Exactly solvable pieces for the spin-1/2 Heisenberg model on the breathing kagome lattice, J = (2/3, 1)

Spins 1/2 sit on the infinite breathing kagome lattice. Its 2D cell has three sites (A1 to A3), and A2(1,−1) is A2 shifted by (1,−1) cells. Each cell's six bonds form two symmetry classes:
class 1, J₁ = 2/3: A1–A2, A1–A3, A2–A3 (making triangles)
class 2, J₂ = 1: A1–A2(1,−1), A1–A3(0,−1), A2–A3(−1,0) (making triangles)
H = Σ J Sᵢ·Sⱼ counts each bond once, with ħ = 1. Bound the ground-state energy per site, e.

Decimal bounds are rounded outwards (lower ones down, upper ones up). Gaps and percentages come from the printed numbers.

Let cₖ be the mean of ⟨S·S⟩ over class k. The classes have 1 and 1 bonds per site, so e = (2/3)c₁ + c₂. An operator inequality on a small piece, averaged over its symmetry copies, constrains c₁ and c₂ in any state. Minimizing e under such constraints gives a lower bound. A piece's sites are numbered as listed, and a sum of spins shares its letter with its quantum number.

Single bonds allow −3/4 ≤ c₁, c₂ ≤ 1/4, so e ≥ −5/4, with the optimum c = (−3/4, −3/4).

Stars.
(a) On the three-arm star {A1, A2, A3(0,−1), A2(1,−1)}, K = S₂+S₃+S₄ and T = S₁+K give S₁·K = (1/2)T(T+1) − (1/2)K(K+1) − 3/8, with minimum −5/4 at (K, T) = (3/2, 1) (next −3/4 at (1/2, 0), then 1/4 at (1/2, 1)). Its bonds 1–2 (class 1) and 1–3, 1–4 (class 2) give c₁ + 2c₂ ≥ −5/4, which the last optimum's −9/4 violates.
(b) On the four-arm star {A1, A2, A3, A3(0,−1), A2(1,−1)}, K = S₂+S₃+S₄+S₅ and T = S₁+K give S₁·K = (1/2)T(T+1) − (1/2)K(K+1) − 3/8, with minimum −3/2 at (K, T) = (2, 3/2) (next −1 at (1, 1/2), then 0 at (0, 1/2)). Its bonds 1–2, 1–3 (class 1) and 1–4, 1–5 (class 2) give 2c₁ + 2c₂ ≥ −3/2, which the last optimum's −3 violates.
By (a) and (b), e = (1/3)(c₁ + 2c₂) + (1/6)(2c₁ + 2c₂) ≥ −5/12 − 1/4 = −2/3, now at c = (−1/4, −1/2).

Simplices.
(c) On the triangle {A1, A3(0,−1), A2(1,−1)}, T = S₁+S₂+S₃ gives S₁·S₂ + S₁·S₃ + S₂·S₃ = (1/2)T(T+1) − 9/8, with minimum −3/4 at T = 1/2 (next 3/4 at 3/2). Its three bonds of class 2 give 3c₂ ≥ −3/4, which the last optimum's −3/2 violates.
(d) The triangle {A1, A2, A3} has the levels of (c). Its three bonds of class 1 give 3c₁ ≥ −3/4, which the last optimum's −3/4 just meets.
By (c) and (d), e = (1/3)(3c₂) + (2/9)(3c₁) ≥ −1/4 − 1/6 = −5/12, now at c = (−1/4, −1/4).

Pieces with weighted inner bonds gain nothing, as c = (−1/4, −1/4) still satisfies all 12 inequalities kept for these pieces, which aren't listed here.

Trial states give upper bounds.
Point the spins in a plane, with A1 at 0°, A2 at 120°, A3 at 240° in every cell. Then c₁ = (1/4)cos 120° and c₂ = (1/4)cos 120°, so e ≤ −5/24 < −0.2083.
Or isolate the bond {A1, A2} and the bonds {A3, A1(0,1)} and {A2(0,1), A3(−1,1)}, repeated by (1,0) and (1,−2). Rotation-averaged ground states make all other bonds vanish. So e ≤ (−1/2 − 2 × 3/4)/6 = −1/3 < −0.3333.

Each row keeps the pieces above it, except in the last column. Gaps run from the exact fractions above to the −1/3 of the product of pieces, relative to its magnitude.
pieces added | inequalities kept for these pieces (the strongest for each left side) | e ≥ | gap | e ≥ from these and single bonds
single bonds | 4 | −1.2500 | 275% | −1.2500
stars | 5 | −0.6667 | 100% | −0.6667
simplices | 2 | −0.4167 | 25% | −0.4167
pieces with weighted inner bonds | 12 | −0.4167 | 25% | −0.4723
The last column also rests on:
  2c₁ + 5c₂ ≥ −9/4, from weights 2 (1–2, 1–3, 1–4) and 1 (3–4) on the tailed triangle {A1, A2, A3(0,−1), A2(1,−1)}
  3c₁ + 3c₂ ≥ −3/2, from weights 1 (1–2, 1–3, 1–4, 1–5, 2–3, 4–5) on the bow tie {A1, A2, A3, A3(0,−1), A2(1,−1)}
  for pieces with weighted inner bonds, e = (1/9)(2c₁ + 5c₂) + (4/27)(3c₁ + 3c₂) ≥ −1/4 − 2/9 = −17/36
Of the inequalities kept in all rows together, 13 aren't printed above, as no bound in the table needs them.

So −0.4167 ≤ e ≤ −0.3333. The product of pieces, with c = (−1/8, −1/4), leaves slack 0 in (c) and 3/8 in (d). Multiplied by 1/3 and 2/9, that is 0% and 100% of the gap of 1/12. With e ≤ −1/3, single bonds and the lettered inequalities force −0.250 ≤ c₁ ≤ −0.125; −0.250 ≤ c₂ ≤ −0.166.